Choosing moments to bound the energy of an acyclic C₁₄H₁₆ non-Kekulé diradical in the Hubbard model

The molecule is C₁₄H₁₆, with the SMILES [CH2]C(=C)C(=CC=C)C=C(C=C)C([CH2])=C. Its 14 carbons, numbered in that order, have one π orbital each, and the 13 bonds are 1–2–3, 4–5–6–7, 8–9–10–11, 12–13, 2–4, 4–8, 9–12 and 12–14. The Hamiltonian is H = −t Σ hᵢⱼ + U Σ nᵢ↑nᵢ↓, where hᵢⱼ = Σσ (c†ᵢσ cⱼσ + h.c.) hops along a bond. Here t = 1 and U = 3, so energies are in units of t.

E₀ is the lowest energy of this finite lattice model with 14 π electrons. Which of 10 families of constraints raise a lower bound on it most cheaply?

Bounds are rounded outwards (lower ones down, upper ones up). Unless stated otherwise, gaps and percentages come from the printed numbers.

The Hückel levels are ±2.229, ±1.917, ±1.414, ±1.216, ±0.885, ±0.308 and 0 (twice), so 14 free electrons leave an open shell, with two in the two orbitals at 0, at a total of −15.94. With the interaction, the best determinant found, with Sᶻ = 1, gives E₀ ≤ −7.5561, and a matrix-product state of bond dimension 200 gives E₀ ≤ −8.7136. Their difference, 1.1575, serves as the correlation energy.

A ground state makes the matrix ⟨A†B⟩ positive semidefinite for A, B in any list of operators, and has ⟨A†(Σnᵢ − 14)⟩ = 0, so the least ⟨H⟩ under these conditions is a lower bound. The first list has 1, cᵢσ, nᵢ, nᵢ↑nᵢ↓, cᵢ↑cᵢ↓, the spins Sᵢ and their adjoints. Averaging over spin rotations, particle–hole conjugation and the four permutations of the atoms that preserve H leaves 320 unknown moments, and the bound is −15.9377, which up to rounding is no better than dropping the interaction. No state has the optimal moments found. They make atom 2 empty, single and double with probabilities p₀ = 0.000, p₁ = 1.000 and p₂ = 0.000, for which Cauchy–Schwarz limits √(⟨h₁₂⟩² + ⟨h₂₃⟩² + ⟨h₂₄⟩²) to √(8p₁)(√p₀ + √p₂) = 0.00, yet they have √(1.313² + 1.313² + 0.724²) = 1.99.

At atom 2 the equations of motion are
  [c₂↑, H] = −c₁↑ − c₃↑ − c₄↑ + 3n₂↓c₂↑,
  [n₂↓c₂↑, H] = 3n₂↓c₂↑ − (n₂↓c₁↑ − S⁻₂c₁↓ + c†₁↓c₂↑c₂↓) − (n₂↓c₃↑ − S⁻₂c₃↓ + c†₃↓c₂↑c₂↓) − (n₂↓c₄↑ − S⁻₂c₄↓ + c†₄↓c₂↑c₂↓).
They suggest some of these 10 candidates, each taken together with adjoints, spin-rotated images and i ↔ j:
- Hubbard operators: nᵢ↓cᵢ↑ on the 14 atoms
- spin-flip hops: c†ᵢ↑cⱼ↓ on the 13 bonds
- triplet pairs: cᵢ↑cⱼ↑ on the 13 bonds
- spin-dressed electrons: Sᶻᵢcⱼ↑ + S⁻ᵢcⱼ↓ on the 13 bonds
- pair-dressed holes: c†ⱼ↓cᵢ↑cᵢ↓ on the 13 bonds
- assisted hops: Σσ (nᵢ,−σ − ½)c†ᵢσ cⱼσ on the 13 bonds
- distant charge dressings: nᵢcₖ↑ on the 16 pairs i, k two bonds apart
- two-site density matrices: ρ ⪰ 0 on the 13 bonds
- three-site density matrices: ρ ⪰ 0 on the 16 connected triples
- stationarity conditions: ⟨[H, A†B]⟩ = 0, true of any eigenstate, for A and B of the form cᵢ↑ or nᵢ↓cᵢ↑

Each round tries every candidate left. The table gives the share of the remaining gap that it closes, and in brackets the moments that it adds. Of those that close at least 2% and a third of the round's largest share, the best per added moment is kept. A row ends when its family is kept. We stop after six rounds. Figures for sets whose bounds aren't printed use unrounded values.

candidate | round 1 | round 2 | round 3 | round 4 | round 5 | round 6
Hubbard operators | 85% (98) | 75% (87)
spin-flip hops | 3% (114) | 23% (114) | 6% (114) | 17% (114)
triplet pairs | 0% (57) | 0% (57) | 0% (57) | 0% (57) | <0.1% (43) | 0% (43)
spin-dressed electrons | 0% (223) | 47% (212) | 58% (324)
pair-dressed holes | 53% (200) | 25% (200) | 12% (312) | 8% (510) | 11% (482) | 16% (430)
assisted hops | 47% (661) | 30% (650) | 0% (650) | 0% (650) | 1% (622) | 0.5% (516)
distant charge dressings | 0% (284) | 3% (284) | 9% (414) | 5% (654) | 4% (654) | 5% (602)
two-site density matrices | 38% (11)
three-site density matrices | 74% (489) | 58% (478) | 37% (452) | 44% (386) | 32% (358)
stationarity conditions | 0% (132) | 0% (132) | 4% (94) | 2% (94) | 9% (80) | 7% (80)

round | added | moments | largest block | seconds for the kept set | E₀ ≥ | gap/correlation energy
1 | two-site density matrices | 331 | 13 | 0.3 | −13.1816 | 386%
2 | Hubbard operators | 418 | 24 | 0.3 | −9.8210 | 96%
3 | spin-dressed electrons | 742 | 46 | 0.6 | −9.1804 | 40%
4 | spin-flip hops | 856 | 46 | 0.9 | −9.0989 | 33%
5 | three-site density matrices | 1214 | 46 | 1.9 | −8.9751 | 23%
6 | stationarity conditions | 1294 | 46 | 2.6 | −8.9574 | 21%

The spin-dressed electrons work together with the two-site density matrices: they raise the bound by under 0.001 in round 1, but by 2.100 in round 2. Once the Hubbard operators are in, the gain from three-site density matrices falls from 2.582 to 0.407. Leaving one family out of the final set multiplies its gap by 1.00 (two-site density matrices), 2.6 (Hubbard operators), 2.4 (spin-dressed electrons), 1.00 (spin-flip hops), 1.43 (three-site density matrices) and 1.07 (stationarity conditions).

Here are some uncertified moments of the optima found, beside the symmetry-averaged trial state's. Some spin correlations are left out.

moment | round 1 | round 2 | round 6 | trial state
⟨n₁↑n₁↓⟩ | 0.052 | 0.059 | 0.074 | 0.078
⟨n₂↑n₂↓⟩ | 0.052 | 0.143 | 0.146 | 0.150
⟨n₄↑n₄↓⟩ | 0.046 | 0.127 | 0.140 | 0.151
⟨n₅↑n₅↓⟩ | 0.067 | 0.101 | 0.116 | 0.130
⟨n₆↑n₆↓⟩ | 0.067 | 0.125 | 0.128 | 0.132
⟨n₇↑n₇↓⟩ | 0.067 | 0.076 | 0.091 | 0.099
⟨n₈↑n₈↓⟩ | 0.046 | 0.104 | 0.122 | 0.133
⟨h₁₂⟩ | 1.216 | 1.141 | 1.092 | 1.103
⟨h₂₄⟩ | 0.977 | 0.767 | 0.725 | 0.684
⟨h₄₅⟩ | 1.132 | 1.041 | 1.124 | 1.204
⟨h₄₈⟩ | 1.149 | 1.023 | 0.944 | 0.873
⟨h₅₆⟩ | 1.362 | 1.058 | 0.926 | 0.872
⟨h₆₇⟩ | 1.362 | 1.333 | 1.355 | 1.414
⟨h₈₉⟩ | 1.148 | 1.071 | 1.191 | 1.236
⟨S₁·S₂⟩ | – | – | −0.311 | −0.309
⟨S₂·S₄⟩ | – | – | −0.125 | −0.099
⟨S₄·S₅⟩ | – | – | −0.327 | −0.326
⟨S₄·S₈⟩ | – | – | −0.214 | −0.170
⟨S₅·S₆⟩ | – | – | −0.228 | −0.180
⟨S₆·S₇⟩ | – | – | −0.448 | −0.469

With the multipliers checked in interval arithmetic, the families kept give −8.9574 ≤ E₀ ≤ −8.7136. For other values of U, here is the bracket with the first list and Hubbard operators, and the share of it that one more family closes.

U | 1 | 2 | 4 | 8 | 16
E₀ ≤ | −12.976 | −10.581 | −7.281 | −4.181 | −2.180
E₀ ≥ | −13.340 | −11.368 | −8.587 | −5.532 | −3.094
spin-flip hops | 0% | 0% | 0% | 0% | 0%
triplet pairs | 0% | 0% | 0% | 0% | 0%
spin-dressed electrons | 62% | 59% | 57% | 57% | 60%
pair-dressed holes | 12% | 10% | 8% | 5% | 2%
assisted hops | 0% | 0% | 0% | 0% | 0%
distant charge dressings | 24% | 14% | 6% | 2% | 0.5%
two-site density matrices | 0% | 0% | 0% | 0% | 0%
three-site density matrices | 44% | 38% | 37% | 41% | 45%
stationarity conditions | 0% | 0% | 0% | 0% | 0%